Raising a 2-RDM bound without knowing the answer: 8 electrons in 6 orbitals of the molecule CH₅NOS (SMILES CSNO) with its C–S bond stretched to 2.60 Å

The molecule CH₅NOS (SMILES CSNO), with its C–S bond stretched from 1.82 to 2.60 Å. Bond lengths in Å: S–N 1.72. We keep 8 electrons in 6 atom-centred combinations of RHF/6-31G* orbitals, and freeze the other 34. They are 1 = sp(S→N), 2 = sp(N→S), 3 = sp(N), 4 = p(S), 5 = sp(C→S), 6 = p(S→C).

H = Σ h_pq E_pq + ½ Σ (pq|rs)(E_pq E_rs − δ_qr E_ps), where E_pq = a_p†a_q + b_p†b_q, and a and b annihilate up and down electrons. Our bounds are for this finite model, defined by these rounded integrals, with h_pq = h_qp, (pq|rs) = (qp|rs) = (rs|pq) and all others zero. Repulsion integrals under 3 were replaced by their mean field. All energies are in millihartree.
h11 = −3092, h22 = −3629, h33 = −3267, h44 = −2770, h55 = −1887, h66 = −2833, h12 = −429, h13 = −60, h14 = −8, h15 = −2, h16 = −113, h23 = −239, h24 = 2, h25 = 20, h26 = −32, h34 = 27, h35 = 2, h36 = −84, h45 = −4, h46 = −1, h56 = −97
(11|11) = 564, (11|22) = 437, (11|33) = 327, (11|44) = 447, (11|55) = 219, (11|66) = 451, (22|22) = 894, (22|33) = 639, (22|44) = 321, (22|55) = 186, (22|66) = 316, (33|33) = 763, (33|44) = 261, (33|55) = 185, (33|66) = 265, (44|44) = 467, (44|55) = 218, (44|66) = 423, (55|55) = 619, (55|66) = 273, (66|66) = 501
(12|12) = 19, (13|13) = 6, (14|14) = 37, (16|16) = 37, (23|23) = 56, (24|24) = 3, (46|46) = 30, (56|56) = 7
(11|12) = 36, (11|13) = −16, (11|16) = 9, (11|23) = 20, (11|25) = −4, (11|34) = −4, (11|36) = 6, (11|56) = −6, (22|12) = 25, (22|13) = 5, (22|14) = 4, (22|16) = 15, (22|23) = 38, (22|24) = 3, (22|25) = −5, (22|26) = −3, (22|34) = −4, (22|35) = 5, (22|36) = 7, (22|56) = −3, (33|12) = −3, (33|13) = 25, (33|16) = 18, (33|23) = 29, (33|24) = −3, (33|35) = 3, (44|12) = 11, (44|13) = −13, (44|16) = 4, (44|23) = 15, (44|25) = −3, (44|56) = −3, (55|13) = 3, (55|16) = 9, (55|23) = 11, (55|36) = −3, (55|56) = −5, (66|12) = 9, (66|13) = −9, (66|16) = 15, (66|23) = 18, (66|36) = −4, (66|56) = 3
(12|16) = 4, (12|23) = 5, (12|36) = 4, (13|16) = 6, (14|46) = 5, (16|23) = 10, (23|26) = 3

We want a good lower bound on the energy E of the lowest singlet, and will compare with a trial state only at the end. The variational 2-RDM (two-electron reduced density matrix) lower bound, or bootstrap, is a semidefinite program. Its unknowns are the one- and two-body moments (expectation values), and it minimizes ⟨H⟩ under conditions that the true state meets. The moments that it finds, the minimizer, need not be those of any state. They can be taken real, and averaged over spin rotations. We start with the sum rules ⟨N⟩ = 8, ⟨E_pq N⟩ = 8⟨E_pq⟩ and ⟨S²⟩ = 0, and with ⟨O†O⟩ ≥ 0 for every O that removes two electrons (the P condition), adds two (Q) or moves one (G). At each step we try further conditions, going on to larger ones, up to a limit, if none gains much. We shortlist them by their results, and from that list keep the cheapest that gains at least three quarters as much as the best.

For orbital 1, say, n1 = E11, m1 = 2 − n1, q1 = n1 − 1, S1 is its spin, and s1 projects on single occupation. Numbers are computed in floating point unless they are called proved. Proved bounds are rounded outwards. Unproved energies and gains can be off by 1 in their last digit, as we round them so that they add up. Working uses the printed numbers, an expectation value given without working uses the unrounded moments, and a 0 may be a small number rounded.

Step 1. P, Q and G give −14618.534. We show a few of the moments, rounded, in units of 10⁻⁵.
moment | meaning | minimizer
q2 | excess electrons in sp(N→S) | 18418
q1 | excess electrons in sp(S→N) | −18076
q6 | excess electrons in p(S→C) | 14491
q1q2 | excess electrons in sp(S→N) times excess electrons in sp(N→S) | −42398
q5q6 | excess electrons in sp(C→S) times excess electrons in p(S→C) | −24604
q2q6 | excess electrons in sp(N→S) times excess electrons in p(S→C) | 4996
S5·S6 | spin correlation of sp(C→S) and p(S→C) | −52642
S1·S2 | spin correlation of sp(S→N) and sp(N→S) | −42757
S3·S5 | spin correlation of sp(N) and sp(C→S) | −2957
E21 | an electron from sp(S→N) to sp(N→S) | 95758
E65 | an electron from sp(C→S) to p(S→C) | 82951
E21² | a pair from sp(S→N) to sp(N→S) | 38032

Erdahl's T1 condition is ⟨O†O + OO†⟩ ≥ 0 for any sum O of products of three annihilators. The three-body terms cancel. T2 is like T1, but for products of a creator followed by two annihilators. The negative eigenvalues of the whole T1 matrix, over spin orbitals, add up to −2409 in those units, with most weight on products of the orbitals 126 (11%), 256 (10%), 156 (9%) and 112 (9%). Those of T2 add up to −20325, led by 6†12 (4%), 1†12 (4%), 5†12 (4%) and 6†56 (4%).

To find the numbered tests, we scan thousands of simple inequalities at the minimizer, and pick a few that it breaks, favouring short ones with a large estimated gain.

(1) An odd number of electrons in sp(C→S) leaves a net spin. With Y = q5 and T = 2 S4 + S5, Y + 2Tz is odd, so its square is at least 1, and averaging over rotations gives 3Y² + 4T² ≥ 3.
⟨Y²⟩ = ⟨1 − s5⟩ = 100000 − 74558 = 25442
⟨T²⟩ = ⟨3 s4 + ¾ s5 + 4 S4·S5⟩ = 3(31) + ¾(74558) + 4(−56) = 55787.5
⟨3Y² + 4T² − 3⟩ = 3(25442) + 4(55787.5) − 300000 = −524, which is impossible.

(2) The spin of p(S) can't pair fully with sp(C→S) and p(S→C) at once. They have spin j ≤ 1, and its product with a spin ½ is at least −(j + 1)/2. So S4·(S5 + S6) ≥ −s4.
⟨s4 + S4·S5 + S4·S6⟩ = 31 + (−56) + (−9) = −34, which is impossible.

Braces limit O to some orbitals. Three sets in braces give the orbitals for each of O's three factors. Doublet or quartet limits O to that spin. We can ask that a few orbitals have a positive reduced density matrix, with only the electron numbers and spins that the other orbitals can complete. Its higher moments are new unknowns, shared with any other condition on those orbitals.
A condition's cost is its number of Lagrange multipliers: one for an equation or inequality, and r(r + 1)/2 for each spin block with r rows, which makes 2034 for P, Q and G. Its least eigenvalue is that of its matrix at the current minimizer, in the moments' units, with a row for each distinct product of operators. Its gain is the rise in the bound when we add it and solve again. A density matrix has a row for each allowed state. Higher moments are chosen to make the least eigenvalue as large as possible, even where kept conditions share them.
To search for good orbitals for a type of condition, we estimate the gains of many choices, solve with up to three of the most promising, and list the best. Other candidates may just take the orbitals of a numbered test. In all we solve with 13 conditions, and list 7.
condition | cost | least eigenvalue | gain
(1) alone | 1 | – | 0.020
T1 on {6}{3,5}{1,5,6} | 51 | −47 | 0.023
quartet T1 on {1,2,3,4,5} | 55 | 42 | 0.000
(2) for every choice of orbitals | 60 | – | 0.016
density matrix of {4,5,6} | 91 | −7.6 | 0.088
density matrix of {1,2,6} | 91 | −27 | 0.731
T2 on {1,2}†{5}{1,3,5,6} | 126 | −180 | 0.308
We keep the density matrix of {1,2,6}, and the bound rises to −14617.803.

Step 2. The unit is now 10⁻⁴. From here on we mostly pick moments that have changed a lot, or that a test below depends on.
moment | meaning | last minimizer | minimizer
m4 | holes in p(S) | 36 | 31
q5q6 | excess electrons in sp(C→S) times excess electrons in p(S→C) | −2460 | −2467
S1·S5 | spin correlation of sp(S→N) and sp(C→S) | −286 | −168
S2·S5 | spin correlation of sp(N→S) and sp(C→S) | 259 | 144
E23 | an electron from sp(N) to sp(N→S) | 141 | 164

The negative eigenvalues of T1 add up to −146, led by 556 (15%), 122 (9%), 112 (8%) and 123 (7%). Those of T2 add up to −1247, led by 5†12 (4%), 6†12 (3%), 1†56 (3%) and 6†56 (3%).

(3) X = q5 + q6, the electrons in sp(C→S) and p(S→C) less 2, takes integer values, so X² ≥ X.
⟨X⟩ = ⟨q5 + q6⟩ = −932 + 1456 = 524
⟨X²⟩ = ⟨2 − s5 − s6 + 2 q5q6⟩ = 20000 − 7446 − 7106 + 2(−2467) = 514
⟨½X(X − 1)⟩ = ½(514) − ½(524) = −5, which is impossible.

(4) W = 3 S4·S5 + 2 S3·S4 vanishes unless p(S) has an unpaired electron. If only orbital 5 has one too, W ≥ −9/4, and if only 3 has, W ≥ −3/2. If both have, W is 5/4 in the quartet and −5/4 ± ½√7 in the doublets. So, rounding down, W ≥ −(21/8) s4.
⟨(21/8) s4 + 3 S4·S5 + 2 S3·S4⟩ = (21/8)(3) + 3(−5) + 2(0) ≈ −7.1, which is impossible.

T2′ extends T2 by letting each of its two squares add its own single annihilators, on any of the same orbitals, to O.
We solve with 27 conditions, and list 12. From a long list like this one we also drop some at random, but never the best of all.
condition | cost | least eigenvalue | gain
(3) alone | 1 | – | 0.024
(4) alone | 1 | – | 0.015
density matrix of {5,6} | 15 | −0.96 | 0.028
density matrix of {1,5,6} | 91 | −1.3 | 0.266
(4) for every choice of orbitals | 120 | – | 0.016
density matrices of {1,5,6}, {2,5,6} and {3,5,6} | 273 | −1.3 | 0.280
T1 on {5,6}{2,5,6}{1,2,3,6} | 328 | −11 | 0.113
density matrix of {1,2,5,6} | 507 | −1.1 | 0.498
T2′ on {1,3,5,6}†{1,5}{1,6} | 744 | −7.7 | 0.080
T2 on {1,2,3,4,5,6}†{5}{1,3,6} | 837 | −8.1 | 0.167
T1 on {1,2,3,4,6} | 875 | −7.4 | 0.163
T2 on {1,2,3,5,6}†{3,5}{1,5,6} | 1865 | −9.9 | 0.225
We keep the density matrix of {1,2,5,6}, and the bound rises to −14617.305.

Step 3. The unit is now 10⁻⁵.
moment | meaning | last minimizer | minimizer
m4 | holes in p(S) | 312 | 263
S1·S6 | spin correlation of sp(S→N) and p(S→C) | 1640 | 1379
S2·S6 | spin correlation of sp(N→S) and p(S→C) | −1724 | −1453
S3·S4 | spin correlation of sp(N) and p(S) | 5 | 32
E21 | an electron from sp(S→N) to sp(N→S) | 95820 | 95881

The negative eigenvalues of T1 add up to −401, led by 556 (15%), 355 (14%), 122 (9%) and 123 (7%). Those of T2 add up to −4689, led by 4†23 (3%), 4†35 (3%), 4†45 (3%) and 3†14 (3%).

(5) The spin of sp(N) can couple to p(S) only while that holds one electron, and S3·S4 is −¾ in a singlet and ¼ in a triplet. So S3·S4 ≤ ¼ s4.
⟨¼ s4 − S3·S4⟩ = ¼(37) − 32 = −22.75, which is impossible.

We solve with 13 conditions, and list 9.
condition | cost | least eigenvalue | gain
(5) for every choice of orbitals | 30 | – | 0.018
density matrices of {1,5,6}, {2,5,6} and {3,5,6} | 273 | −0.39 | 0.001
density matrix of {2,3,4,5} | 507 | −2.7 | 0.147
density matrices of {1,3,4,5} and {2,3,4,5} | 1014 | −2.7 | 0.150
T2 on {3,4,5}†{1,4,5}{1,2,3,4} | 2208 | −41 | 0.058
all of T1 | 2695 | −58 | 0.179
T2 on {1,3,4,5}†{1,4,5}{1,2,3,4,6} | 6636 | −48 | 0.089
T2′ on {1,2,3,4,5}†{1,4,5}{1,2,3,5} | 7140 | −64 | 0.115
T2′ on {1,3,4,5,6}†{1,4,5,6}{1,2,3,4,5,6} | 17363 | −113 | 0.306
The last addition has cut the gain of the density matrices of {1,5,6}, {2,5,6} and {3,5,6} from 0.280 to 0.001. We keep T2′ on {1,3,4,5,6}†{1,4,5,6}{1,2,3,4,5,6}, and the bound rises to −14616.999.

We stop here, as the conditions have grown too costly.

How much is still missing? The bound has risen by 1.535, while the sum of T2's negative eigenvalues, in units of 10⁻⁴, has gone from −2032 to −16. But that sum can't see what T2 itself misses, so a small one doesn't mean a small gap. To know, we need an upper bound.
A configuration lists the number of electrons in each orbital. The upper bound comes from a trial state, here the lowest singlet eigenvector, at −14616.908. Its main configurations, with their weights rounded down, are 112211 40.5%, 022211 20.5%, 112202 9.8%, 202211 9.0%, 022202 5.7%, 112220 4.2%. So the gap was 1.626 and is now 0.091, with 94% of it closed.

These three additions cost 17961. Leaving out each addition in turn would lose 0.000, 0.030 and 0.306. So the density matrix of {1,2,6} could now be dropped. For comparison, P, Q and G would leave 0.686 with all of T1 at a cost of 2695, or 0.015 with all of T2′ at a cost of 30201.

For the conditions that we kept, the Lagrange multipliers write H as a constant plus terms with nonnegative expectation values (a sum-of-squares certificate, too long to print). Rounding them and the trial state, checking in exact arithmetic and rounding the result outwards proves −14616.999 ≤ E ≤ −14616.907.
Evaluating the certificate in the trial state shows where the remaining gap is, rounded so as to add up: 0.011 in P, 0.003 in Q, 0.015 in G, 0.006 in the density matrix of {1,2,5,6} and 0.056 in T2′ on {1,3,4,5,6}†{1,4,5,6}{1,2,3,4,5,6}. The other condition has under 0.001.